When does the finite-range well (1 − r)²(1 + 2r) first bind in two dimensions, |m| = 1? Pointwise and averaged bounds

Take H = −∇² − g v(r) (ħ = 1, mass ½) in the continuum in two dimensions, with v(r) = (1 − r)²(1 + 2r) for r < 1 and v = 0 beyond. Bound states with |m| = 1 appear at g = g₁, g₂, …. Write the radial function at zero energy as r f, and bound g₁ by iterating from f₀ = 1. Compare the start 1 − r⁴/3, and the case of |m| = 2.

Bounds are rounded outwards (lower ones down, upper ones up), and Temple's parameter ρ is rounded down. Errors and gaps come from the printed numbers.

Let h = Gf be the bounded solution of −h″ − 3h′/r = v f on r ≤ 1 with h′(1) = −2h(1), which joins on to the radial function 1/r outside. G has a positive kernel and eigenvalues 1/gⱼ, so g₁ lies between the extremes of f/Gf for any positive f (Collatz–Wielandt). Put fₙ₊₁ = Gfₙ.

v f₀ = 1 − 3r² + 2r³
f₁ = 3/40 − r²/8 + r⁴/8 − 2r⁵/35
f₀/f₁ has its minimum 1/(3/40) = 40/3 ≈ 13.333 at r = 0, and has its maximum 1/(1/56) = 56 at r = 1. Indeed f₀ − (40/3)f₁ = r²(35 − 35r² + 16r³)/21 ≥ 0.
v f₁ = 3/40 − 7r²/20 + 3r³/20 + r⁴/2 − 43r⁵/140 − 3r⁶/8 + 59r⁷/140 − 4r⁸/35
f₂ = 5629/1411200 − 3r²/320 + 7r⁴/480 − 3r⁵/700 − r⁶/96 + 43r⁷/8820 + 3r⁸/640 − 59r⁹/13860 + r¹⁰/1050
f₁/f₂ has its minimum (3/40)/(5629/1411200) = 105840/5629 ≈ 18.803 at r = 0, and has its maximum (1/56)/(167/221760) = 3960/167 ≈ 23.713 at r = 1. Then f₃ and f₄ are found in the same way, but not written out.

G is symmetric, so aᵢ₊ⱼ = ∫₀¹ r³ v fᵢ fⱼ dr depends only on i + j, and each aₖ/aₖ₊₁ is a Rayleigh quotient above g₁.
a₀ = 1/4 − 1/2 + 2/7 = 1/28 ≈ 0.03571429
a₁ = 3/160 − 7/120 + 3/140 + 1/16 − 43/1260 − 3/80 + 59/1540 − 1/105 = 167/110880 ≈ 0.001506133, a₀/a₁ = 3960/167 ≈ 23.71257
a₂ ≈ 0.00006905794, a₁/a₂ = 144675440/6633537 ≈ 21.80970
a₃ ≈ 3.216292×10⁻⁶, a₂/a₃ ≈ 21.47129
a₄ ≈ 1.503074×10⁻⁷, a₃/a₄ ≈ 21.39809

Temple's inequality needs a number ρ ≤ g₂. Here Tr G = ∫₀¹ r v dr/2 = 3/40 = 0.075, so g₁ ≤ a₁/a₂ ≤ 21.81 gives g₂ ≥ 1/(3/40 − 1/21.81) ≥ 34.3. With ρ = 34.3, g₁ ≥ (ρaₖ₊₁ − aₖ)/(ρaₖ₊₂ − aₖ₊₁) if the numerator is positive, and k = 0 gives about 0.0159461/0.000862554. The row for fₙ gives the extremes of fₙ₋₁/fₙ, and then Temple's lower and Rayleigh's upper bound from the unrounded moments up to a₂ₙ, each pair with its relative gap.

iterate | least ratio | greatest | gap/g₁ | Temple | Rayleigh | gap/g₁
f₁ | 13.3 | 56.0 | 200% | 18.4 | 21.81 | 16%
f₂ | 18.8 | 23.8 | 23% | 21.276 | 21.399 | 0.58%
f₃ | 20.64 | 21.81 | 5.5% | 21.3706 | 21.3773 | 0.031%
f₄ | 21.18 | 21.472 | 1.4% | 21.37568 | 21.376057 | 0.0018%

A validated node count gives 21.3759851 < g₁ < 21.3759852, and g₂ ≈ 88.99. Measured from the middle of that interval, the last step divided the least ratio's error by 3.8 and Rayleigh's by 18. Knowing g₂ ≥ 88.9 would raise Temple's bound at f₂ to 21.3748, and cut its error from 0.47% to 0.0055%.

Starting instead from f₀ = 1 − r⁴/3:
v f₀ = 1 − 3r² + 2r³ − r⁴/3 + r⁶ − 2r⁷/3
f₁ = 157/2160 − r²/8 + r⁴/8 − 2r⁵/35 + r⁶/144 − r⁸/80 + 2r⁹/297
f₀/f₁ has its minimum 1/(157/2160) = 2160/157 ≈ 13.758 at r = 0, and has its maximum (2/3)/(103/6160) = 12320/309 ≈ 39.871 at r = 1. Then f₂ is found in the same way, but not written out.
a₀ = 1/4 − 1/2 + 2/7 − 1/12 + 1/5 − 4/33 + 1/108 − 1/42 + 2/135 = 1307/41580 ≈ 0.03143338
a₁ ≈ 0.0013646814, a₀/a₁ ≈ 23.03349
a₂ ≈ 0.000062861157, a₁/a₂ ≈ 21.70945
So a₁/a₂ gives g₁ ≤ 21.71, an error of 1.6% instead of 2.0%, and f₁/f₂ lies between 19.0 and 23.4, a gap of 21% instead of 23%.

For |m| = 2, the radial function is r²f, −h″ − 5h′/r = v f with h′(1) = −4h(1), and aᵢ₊ⱼ = ∫₀¹ r⁵ v fᵢ fⱼ dr. From f₀ = 1:
v f₀ = 1 − 3r² + 2r³
f₁ = 3/80 − r²/12 + 3r⁴/32 − 2r⁵/45
f₀/f₁ has its minimum 1/(3/80) = 80/3 ≈ 26.667 at r = 0, and has its maximum 1/(1/288) = 288 at r = 1.
v f₁ = 3/80 − 47r²/240 + 3r³/40 + 11r⁴/32 − 19r⁵/90 − 9r⁶/32 + 77r⁷/240 − 4r⁸/45
f₂ = 4267/4838400 − r²/320 + 47r⁴/7680 − r⁵/600 − 11r⁶/1920 + 19r⁷/6930 + 3r⁸/1024 − 77r⁹/28080 + r¹⁰/1575
f₁/f₂ has its minimum (3/80)/(4267/4838400) = 181440/4267 ≈ 42.522 at r = 0, and has its maximum (1/288)/(173/3843840) = 40040/519 ≈ 77.148 at r = 1.
a₀ = 1/6 − 3/8 + 2/9 = 1/72 ≈ 0.01388889
a₁ = 1/160 − 47/1920 + 1/120 + 11/320 − 19/990 − 3/128 + 77/3120 − 2/315 = 173/960960 ≈ 0.0001800283, a₀/a₁ = 40040/519 ≈ 77.14836
a₂ ≈ 2.8438831×10⁻⁶, a₁/a₂ ≈ 63.30369
a₃ ≈ 4.7441706×10⁻⁸, a₂/a₃ ≈ 59.94479
a₄ ≈ 8.0570454×10⁻¹⁰, a₃/a₄ ≈ 58.88226
Tr G² = 173/483840 ≈ 0.00035756 and g₁ ≤ a₁/a₂ ≤ 63.31 allow ρ = 96.1. Temple's quotient at f₂ is about (1.71526×10⁻⁶)/(2.99865×10⁻⁸), so the moments give 57.2 ≤ g₁ ≤ 58.89, while f₁/f₂ lies between 42.5 and 77.2. These gaps are 2.9% and 60% of the node count's g₁ ≈ 58.29.